Hydrogen in a spherical cavity: Temple and Lehmann bounds

In atomic units, H = −½∇² − 1/r acts in the 3D continuum region r < 0.5, with ψ = 0 at r = 0.5. Enclose E, the lowest level with ℓ = 0. Levels are counted within that sector.

Bounds, including intermediate ones, are rounded outwards (lower ones down, upper ones up). Gaps and percentages come from the printed numbers.

If E < ρ ≤ E₂, the second level, then (H − E)(H − ρ) ≥ 0. That gives Temple's E ≥ ⟨H⟩ − variance/(ρ − ⟨H⟩) whenever ⟨H⟩ < ρ. Removing the wall at r = 0.5 lowers every level, to the Coulomb level n = 2, so E₂ ≥ −1²/(2·2²) = −0.1250. A share 0.08 of the kinetic energy holds −1/r above its level n = 1, −0.5/0.08. The other 0.92 sees the empty cavity, whose second level exceeds 78.95, so E₂ ≥ 0.92·78.95 − 0.5/0.08 ≥ 66.38. The tangent 1/r ≤ (3/32)/r² + 8/3 turns the empty cavity's Bessel order 1/2 into 1/4. That function's second positive zero exceeds 5.906, so E₂ ≥ 5.906²/0.5 − 8/3 ≥ 67.09. Rounding down, take ρ = 67.

Put r = ½x and write the radial function as f(x). On 0 < x < 1,
  Hf = [−2x f″ − 4f′ − 2f]/x.
The measure is x² dx, and f needs f(1) = 0. The first three basis functions are
  f₁ = 1 − x,  Hf₁ = 2/x + 2
  f₂ = x − x²,  Hf₂ = −4/x + 10 + 2x
  f₃ = x² − x³,  Hf₃ = −12 + 22x + 2x²
i, j | ⟨fᵢ, fⱼ⟩ | ⟨fᵢ, Hfⱼ⟩ | ⟨Hfᵢ, Hfⱼ⟩
1, 1 | 1/30 | 1/2 | 28/3
1, 2 | 1/60 | 4/15 | 7
2, 2 | 1/105 | 7/30 | 74/5
1, 3 | 1/105 | 1/6 | 112/15
2, 3 | 1/168 | 19/105 | 227/15
3, 3 | 1/252 | 67/420 | 1936/105

Alone, f₁ has ⟨H⟩ = 15 ≈ 15.00 and variance 55.00. Subtracting 55.00/52 ≈ 1.06 gives E ≥ 13.94.
The 2×2 secular equation ε² − 92ε + 1148 = 0 has roots 14.888 and 77.113 (rounded up), so E ≤ 14.888. Lehmann's vector, which maximizes the Temple bound, is near
  f = 4f₁ − f₂ = 4 − 5x + x²,
  Hf = 12/x − 2 − 2x,
with ⟨H⟩ = 1281/86 ≈ 14.8953 and variance 42.175. Subtracting 42.175/52.105 ≈ 0.8094 gives E ≥ 14.085.
The 3×3 secular equation ε³ − 287ε² + 19040ε − 221592 = 0 has roots 14.749, 76.919 and 195.34 (rounded up), so E ≤ 14.749. Lehmann's vector is near
  f = 16f₁ + 8f₂ − 11f₃ = 16 − 8x − 19x² + 11x³,
  Hf = 244 − 226x − 22x²,
with ⟨H⟩ = 16035/1087 ≈ 14.75161 and variance 0.2908. Subtracting 0.2908/52.25 ≈ 0.00557 gives E ≥ 14.74604.

More polynomials close the gap, which is given relative to Δ = E₂ − E ≈ 57.9:
functions | Ritz upper | Temple with Ritz's vector | Lehmann lower | gap/Δ | seconds
1 | 15.1 | 13.9 | 13.9 | 0.021 | 0.001
2 | 14.89 | 14.08 | 14.08 | 0.014 | 0.002
3 | 14.7486 | 14.7404 | 14.7462 | 4.1e-5 | 0.003
4 | 14.74806 | 14.74601 | 14.74708 | 1.7e-5 | 0.004
6 | 14.74797005 | 14.74796936 | 14.74796975 | 5.2e-9 | 0.006

The lower bound that each floor gives, with three functions (the last is min Hψ/ψ for a polynomial with one node):
floor | ρ | Lehmann
free atom | −0.125 | no bound
shared kinetic energy | 66.38 | 14.74615
inverse-square tangent | 67.09 | 14.74625
local energy | 72.6 | 14.74698
At ρ = 67, raising the lower bound from 14.7462 to 14.74796975 closes 74% of the 3-function gap.

The sector's lowest level of H + g/r is concave in g, with slope ⟨1/r⟩. Local-energy bounds put it above 19.73 at g = 1, above 9.49 at g = −1 and below 14.75 at g = 0. The two chords give 4.98 ≤ ⟨1/r⟩ ≤ 5.26. By the virial theorem the mean pressure on the wall is P = (2E + ⟨1/r⟩)/(0.5π), so 21.94 ≤ P ≤ 22.13, or about 650000 GPa.